A particle in a polyiamond of 28 triangles

·· ·· ·· ·· ·· ·· ·· ▲A ·· ··
▲B ▼C ▲D ▼E ▲F ▼G ▲H ▼I ▲J ▼K
▼L ▲M ▼N ▲O ▼P ▲Q ▼R ▲S ▼T ▲U
·· ▼V ▲W ▼X ▲Y ▼Z ▲a ▼b ·· ··

These equilateral triangles of side 1 are joined along their common edges. Bound the lowest eigenvalue λ₁ of the continuum −∇² with hard walls. Which corners limit the accuracy?

Bounds are rounded outwards (lower ones down, upper ones up), and the tabulated levels μ are rounded down. Gaps come from the printed bounds.

The area is 7√3, so Faber–Krahn gives λ₁ ≥ 1.498. Along the three lattice directions, chord lengths ℓ are at most (5, 4, 3) in H, I, Q and R; (4, 4, 3) in Y and Z; (5, 3, 3) in D, E, F, G, J, M, N, O, P, S and T. Each chord costs at least π²/ℓ², |∇ψ|² is 2/3 of the three squared derivatives' sum, and no triangle, listed or not, has a smaller Σ1/ℓ² than the first, so λ₁ ≥ (2π²/3)(1/25 + 1/16 + 1/9) ≥ 1.405.

Crouzeix–Raviart functions are linear on each triangle and match only at edge midpoints. Their lowest level μ obeys μu = 16u − 4s, where s sums u over the other edges of an edge's two triangles. By Collatz–Wielandt, the largest s/u for any positive u on the 34 inner edges bounds μ from below:

edge | u | s | s/u ≤
AI | 24 | 49 + 36 = 85 | 3.542
BC | 11 | 10 + 28 = 38 | 3.455
BL | 10 | 11 + 24 = 35 | 3.500
CD | 28 | 11 + 35 + 51 = 97 | 3.465
DE | 35 | 28 + 51 + 44 = 123 | 3.515
DN | 51 | 28 + 35 + 48 + 69 = 180 | 3.530
EF | 44 | 35 + 46 + 73 = 154 | 3.500
FG | 46 | 44 + 73 + 46 = 163 | 3.544
FP | 73 | 44 + 46 + 82 + 86 = 258 | 3.535
GH | 46 | 46 + 49 + 68 = 163 | 3.544
HI | 49 | 24 + 46 + 68 + 36 = 174 | 3.552
HR | 68 | 46 + 49 + 81 + 65 = 241 | 3.545
IJ | 36 | 24 + 49 + 20 + 35 = 128 | 3.556
JK | 20 | 36 + 35 = 71 | 3.550
JT | 35 | 36 + 20 + 45 + 23 = 124 | 3.543
LM | 24 | 10 + 48 + 26 = 84 | 3.500
MN | 48 | 51 + 24 + 26 + 69 = 170 | 3.542
MV | 26 | 24 + 48 + 17 = 89 | 3.424
NO | 69 | 51 + 48 + 82 + 63 = 244 | 3.537
OP | 82 | 73 + 69 + 63 + 86 = 291 | 3.549
OX | 63 | 69 + 82 + 34 + 39 = 224 | 3.556
PQ | 86 | 73 + 82 + 81 + 69 = 305 | 3.547
QR | 81 | 68 + 86 + 69 + 65 = 288 | 3.556
QZ | 69 | 86 + 81 + 41 + 37 = 245 | 3.551
RS | 65 | 68 + 81 + 45 + 37 = 231 | 3.554
ST | 45 | 35 + 65 + 37 + 23 = 160 | 3.556
Sb | 37 | 65 + 45 + 21 = 131 | 3.541
TU | 23 | 35 + 45 = 80 | 3.479
VW | 17 | 26 + 34 = 60 | 3.530
WX | 34 | 63 + 17 + 39 = 119 | 3.500
XY | 39 | 63 + 34 + 41 = 138 | 3.539
YZ | 41 | 69 + 39 + 37 = 145 | 3.537
Za | 37 | 69 + 41 + 21 = 131 | 3.541
ab | 21 | 37 + 37 = 74 | 3.524

So μ ≥ 16 − 4×32/9 = 16/9, from IJ, OX, QR and ST. Liu's bound 1/λ₁ ≤ 1/μ + (0.1893h)² allows for what such functions miss on triangles of side h. With h = 1 it gives λ₁ ≥ 1.671. From above, take a continuous piecewise linear ψ with these values on the lattice with h = 1/2, where dots lie on the wall:

                                 ·
                               ·   ·
     ·   ·   ·   ·   ·   ·   ·   2   ·   ·   ·
   ·   3   6   9  10  10   9   8   5   2   ·
 ·   3   8  13  16  18  17  14  10   5   ·
   ·   6  12  17  20  20  18  13   7   2   ·
     ·   7  12  16  17  16  13   7   ·   ·   ·
       ·   5   8  10  10   8   5   ·
         ·   ·   ·   ·   ·   ·   ·

With Σψ² = 5341 and Σψψ′ = 14082 over neighbouring pairs, λ₁ ≤ 32(16023 − 14082)/(16023 + 14082) ≤ 2.064. On finer meshes, the same two methods give:

h | edges | μ | lower | upper | gap/upper | time
1/2 | 152 | 1.934 | 1.901 | 2.056 | 7.5% | 8 ms
1/4 | 640 | 1.962 | 1.953 | 1.998 | 2.3% | 20 ms
1/8 | 2624 | 1.9709 | 1.968 | 1.982 | 0.71% | 40 ms
1/16 | 10624 | 1.9736 | 1.9730 | 1.9769 | 0.20% | 0.4 s (also bounding λ₂ to λ₅)

The finest mesh also proves λ₂ ≥ ρ = 3.44. For a normalized trial state u of energy Λ < ρ and a field σ with div σ = −Λu, let η² = ∫|σ − ∇u|². Lehmann–Goerisch gives 1/λ₁ ≤ 1/Λ + ρη²/(Λ²(ρ − Λ)).

degree | triangles | η² | lower | upper Λ | gap/upper | time
2 | 112 | 0.0045 | 1.967 | 1.9785 | 0.58% | 10 ms
4 | 112 | 0.000721 | 1.9736 | 1.97539 | 0.091% | 20 ms
2 | 192, graded | 0.00104 | 1.9734 | 1.97591 | 0.13% | 10 ms
4 | 272, graded | 4.01×10⁻⁶ | 1.9749085 | 1.9749180 | 0.00048% | 30 ms

At a corner of angle θ, ψ grows as r to the power 180°/θ. With degree 4 and no grading, the small triangles that touch singular corners hold these shares of η²:

corner shared by | angle | exponent | share
AGHI | 240° | 3/4 | 42.1%
STUb | 240° | 3/4 | 32.3%
AIJK | 240° | 3/4 | 12.6%
JKTU | 240° | 3/4 | 11.9%
ab | 120° | 3/2 | 0.4%
VW | 120° | 3/2 | 0.3%
BC | 120° | 3/2 | 0.2%
BL | 120° | 3/2 | 0.1%

The rest of the mesh holds 0.1%.